Delsarte–Yudin bounds for 34 particles on the sphere S⁵ with the soft-core repulsion 1/(1 + r³)

N = 34 classical particles lie on the unit sphere in ℝ⁶, and r is the chord between two. The energy E sums 1/(1 + r³) over all 561 pairs, and E₀ is its minimum. Particles may coincide.

Bounds are rounded outwards (lower ones down, upper ones up). Gaps and the slack on the trial come from the printed bounds.

Write 1/(1 + r³) as f(t), with t = x·y = 1 − r²/2. The zonal polynomials of S⁵ are P₁ = t, P₂ = (6t² − 1)/5, P₃ = (8t³ − 3t)/5, P₄ = (80t⁴ − 48t² + 3)/35, P₅ = (24t⁵ − 20t³ + 3t)/7, … By the addition theorem, each structure factor S_k = 1 + (1/17) Σ_pairs P_k(t) is a sum of squares. For h = Σ c_k P_k,
E = 578 c₀ − 17 h(1) + Σ_pairs (f − h) + 17 Σ_(k≥1) c_k S_k,
so E₀ ≥ 578 c₀ − 17 h(1) if h ≤ f and c₁, c₂, … ≥ 0. Numerically f = 0.309 + 0.364 P₁ + 0.258 P₂ + 0.123 P₃ + 0.0302 P₄ − 0.0131 P₅ − 0.0236 P₆ − 0.0197 P₇ + … The negative P₅ term rules out h = f.

Linear programs find h, and interval arithmetic proves h ≤ f. The dual optimum (uncertified) gives a particle w partners at each contact point t, and its first negative S_k shows the least degree worth trying next.
degree | t (w) with w ≥ 0.01 | f(t) | lower bound | next S_k ≤ −0.002 (k ≤ 14) | seconds
1 | −0.03 (33) | 0.253 | 141.7 | S₂ = −5.6 | 0.05
2 | −1 (4.3), 0.115 (28.7) | 0.111, 0.298 | 153.51 | S₃ = −5.2 | 0.07
3 | −0.473 (13.8), 0.287 (19.2) | 0.165, 0.37 | 159.587 | S₄ = −0.70 | 0.05
4 | −0.5 (12.6), 0.25 (20.1), 1 (0.26) | 0.161, 0.352, 1 | 159.684 | – | 0.07

The best of 300 descents puts the particles on 33 sites, to within r = 0.02: 1 site holding 2 and 32 sites holding 1. Between sites t runs from −0.957 to 0.486. Its S_k start 0.00023, 0.0016, 0.0054, 0.12, 2.0, 1.7, 0.67. Its verified energy gives 159.684 ≤ E₀ ≤ 160.082. Random positions average 173.55, so the correlation energy (the amount that the upper bound saves) is 13.47. Relative to the correlation energy, the gap is 136% at degree 1, 49% at 2, 3.7% at 3 and 3.0% at 4.

A short certificate is exactly
h = 0.30566 + 0.3524 P₁ + 0.2324 P₂ + 0.0989 P₃ + 0.0105 P₄,
with h ≤ f proved on 25 subintervals. It has h(1) = 0.99986 against f(1) = 1, so E₀ ≥ 159.673. Its slack on the trial is 0.409. From unrounded values, the S_k supply 9.2% of that, including S₃ (2.2%) and S₄ (5.1%). The table shares out the rest, assigning the trial's pairs to the nearest local minimum of f − h.
t | P₁, P₂, P₃, P₄ | f | h | pairs | share of slack
−0.501 | −0.501, 0.101, 0.099, −0.115 | 0.16126 | 0.16125 | 230 | 29.8%
0.25 | 0.25, −0.125, −0.125, 0.009 | 0.35247 | 0.35244 | 330 | 61.0%
1 | 1, 1, 1, 1 | 1.00000 | 0.99986 | 1 | under 0.1%

The same h gives E₀ ≥ 0.15283N² − 0.49993N for every N.
N | lower | trial's sites × occupancy | upper
32 | 140.500 | 32×1 | 140.796
33 | 149.934 | 1×2 + 31×1 | 150.287
34 | 159.673 | 1×2 + 32×1 | 160.082
35 | 169.719 | 1×2 + 33×1 | 170.176
36 | 180.070 | 36×1 | 180.566

Must particles come close? If all pairs have r ≥ r₀, h ≤ f is only needed there, and degree 14 gives E ≥ 159.939 for r₀ = 0.4, E ≥ 159.941 for r₀ = 0.5 and E ≥ 159.941 for r₀ = 0.6. The upper bound isn't exceeded, so this decides nothing.